Lowest level of a polyomino of 17 squares with repulsive, hard and free walls

· · A B · ·
· C D E · ·
· F G H I J
K L M N · ·
O P Q · · ·

In the union of these 17 unit squares, a particle has the energy ∫|∇ψ|² + ∮αψ², so that ∂ψ/∂n + αψ = 0 on the boundary. Here α = 0 (free, or Neumann) along the bottom of OPQ; α = ∞ (hard, ψ = 0) along the left of KO, the right of Q and the bottom of N; and α = 1 on every other wall. Bound the lowest eigenvalue λ, in the continuum. How does λ respond to a change of one wall?

Bounds are rounded outwards (lower ones down, upper ones up). Gaps come from the printed bounds.

Along a straight run of squares, the energy per unit probability is at least the lowest level of an interval with the same length and end coefficients.

direction | runs | length | α at the ends | level ≥
along x | AB | 2 | 1, 1 | 0.740
along x | CDE | 3 | 1, 1 | 0.434
along x | FGHIJ | 5 | 1, 1 | 0.208
along x | KLMN | 4 | 1, ∞ | 0.412
along x | OPQ | 3 | ∞, ∞ | 1.096
along y | ADGMQ | 5 | 0, 1 | 0.069
along y | BEHN | 4 | 1, ∞ | 0.412
along y | CFLP | 4 | 0, 1 | 0.099
along y | I, J | 1 | 1, 1 | 1.707
along y | KO | 2 | 0, 1 | 0.289

No square's two runs are cheaper than G's, so slicing gives λ ≥ 0.277.

From above, try a piecewise bilinear ψ with these corner values:

 ·  ·  6  9  6  ·  ·
 ·  7 13 17 10  ·  ·
 · 11 20 20 11  3  1
 0 11 18 16  8  3  1
 0 11 14  0  0  ·  ·
 0 11 11  0  ·  ·  ·

Summed over A to Q, ∫|∇ψ|² = (412 + 382 + 528 + 190 + 412 + 394 + 64 + 508 + 276 + 24 + 726 + 190 + 1128 + 1024 + 726 + 36 + 960)/6 = 1330 and ∫ψ² = (4762 + 4156 + 6114 + 11116 + 7774 + 8296 + 12352 + 7060 + 1542 + 156 + 1452 + 6652 + 5712 + 1792 + 1452 + 4986 + 1884)/36 = 14543/6. The integral of ψ² is 2545/3 where α = 1. So λ ≤ 13070/14543 ≤ 0.8988.

Hersch's method gives each shared edge its own number p, and adds p∫ψ² over that edge to the energy on one side and −p∫ψ² on the other, which changes nothing in total. Each square then separates into intervals with these Robin coefficients at their ends (α at walls), and λ is at least the lowest square's level. The table gives each interval's two coefficients and its ground state, with rounded constants and coordinates measured within the square, and adds up the exact levels, each rounded down.

square | x ends: ground state | y ends: ground state | level ≥
A | (1, 0.11): cos(0.936x − 0.82) | (−0.54, 1): sinh(0.263(1−y) + 0.27) | 0.875 − 0.070 = 0.805
B | (−0.11, 1): cos(0.772x + 0.14) | (−0.38, 1): sin(0.445(1−y) + 0.42) | 0.595 + 0.198 = 0.793
C | (1, −0.31): sin(0.555x + 0.51) | (−0.18, 1): cos(0.706y + 0.25) | 0.307 + 0.498 = 0.805
D | (0.31, 0.17): cos(0.676x − 0.43) | (−0.1, 0.54): cos(0.579y + 0.17) | 0.457 + 0.335 = 0.792
E | (−0.17, 1): cos(0.716x + 0.23) | (−0.05, 0.38): cos(0.529y + 0.094) | 0.512 + 0.279 = 0.791
F | (1, −0.17): cos(0.716x − 0.95) | (0.11, 0.18): cos(0.531y − 0.20) | 0.512 + 0.282 = 0.794
G | (0.17, 0.29): cos(0.663x − 0.25) | (0.27, 0.1): cos(0.594y − 0.43) | 0.439 + 0.352 = 0.791
H | (−0.29, 0.95): sin(0.560(1−x) + 0.53) | (0.5, 0.05): cos(0.695y − 0.62) | 0.313 + 0.483 = 0.796
I | (−0.95, 0.96): sinh(0.948(1−x) + 2.5) | (1, 1): cos(1.31y − 0.65) | −0.900 + 1.707 = 0.807
J | (−0.96, 1): sinh(0.953(1−x) + 1.9) | (1, 1): cos(1.31y − 0.65) | −0.909 + 1.707 = 0.798
K | (∞, −1): x | (0.05, 1): cos(0.896y − 0.056) | 0.802
L | (1, 0.04): cos(0.889x − 0.84) | (0.13, −0.11): sin(0.0752y + 0.52) | 0.790 + 0.005 = 0.795
M | (−0.04, 0.8): cos(0.759x + 0.053) | (0.72, −0.27): sin(0.471y + 0.58) | 0.576 + 0.221 = 0.797
N | (−0.8, 1): sinh(0.751(1−x) + 0.97) | (∞, −0.5): sin(1.17y) | −0.564 + 1.358 = 0.794
O | (∞, −0.7): sin(0.921x) | (0, −0.05): cosh(0.225y) | 0.847 − 0.051 = 0.796
P | (0.7, 0.34): cos(0.966x − 0.63) | (0, −0.13): cosh(0.369y) | 0.932 − 0.136 = 0.796
Q | (−0.34, ∞): sin(1.32(1−x)) | (0, −0.72): cosh(0.965y) | 1.738 − 0.931 = 0.807

Hence λ ≥ 0.791, set by E and G. Subdividing tightens this. Each row below uses the optimal p on its grid for the lower bound, and Rayleigh–Ritz with piecewise biquadratic functions for the upper one. Graded parts grow as 1:3:5:… from both ends.

parts per side | numbers p | functions | lower | upper | gap/upper | time
1 | 23 | 81 | 0.796 | 0.831 | 4.2% | 8 ms
2 equal | 114 | 299 | 0.813 | 0.829 | 1.9% | 20 ms
4 graded | 500 | 1143 | 0.8214 | 0.8268 | 0.65% | 50 ms
8 graded | 2088 | 4463 | 0.8248 | 0.8265 | 0.21% | 0.2 s
16 graded | 8528 | 17631 | 0.82597 | 0.82642 | 0.054% | 1.0 s

With a single wall changed, the same two methods give these enclosures of λ, for seven of the 14 walls.

wall | α | lower | upper
bottom of OPQ | 0 → ∞ | 0.8867 | 0.8873
right of Q | ∞ → 0 | 0.674 | 0.686
left of KO | ∞ → 0 | 0.4992 | 0.4998
bottom of N | ∞ → 0 | 0.7533 | 0.7602
top of IJ | 1 → 0 | 0.7890 | 0.7898
left of A | 1 → 0 | 0.7757 | 0.7765
top of C | 1 → 0 | 0.7657 | 0.7666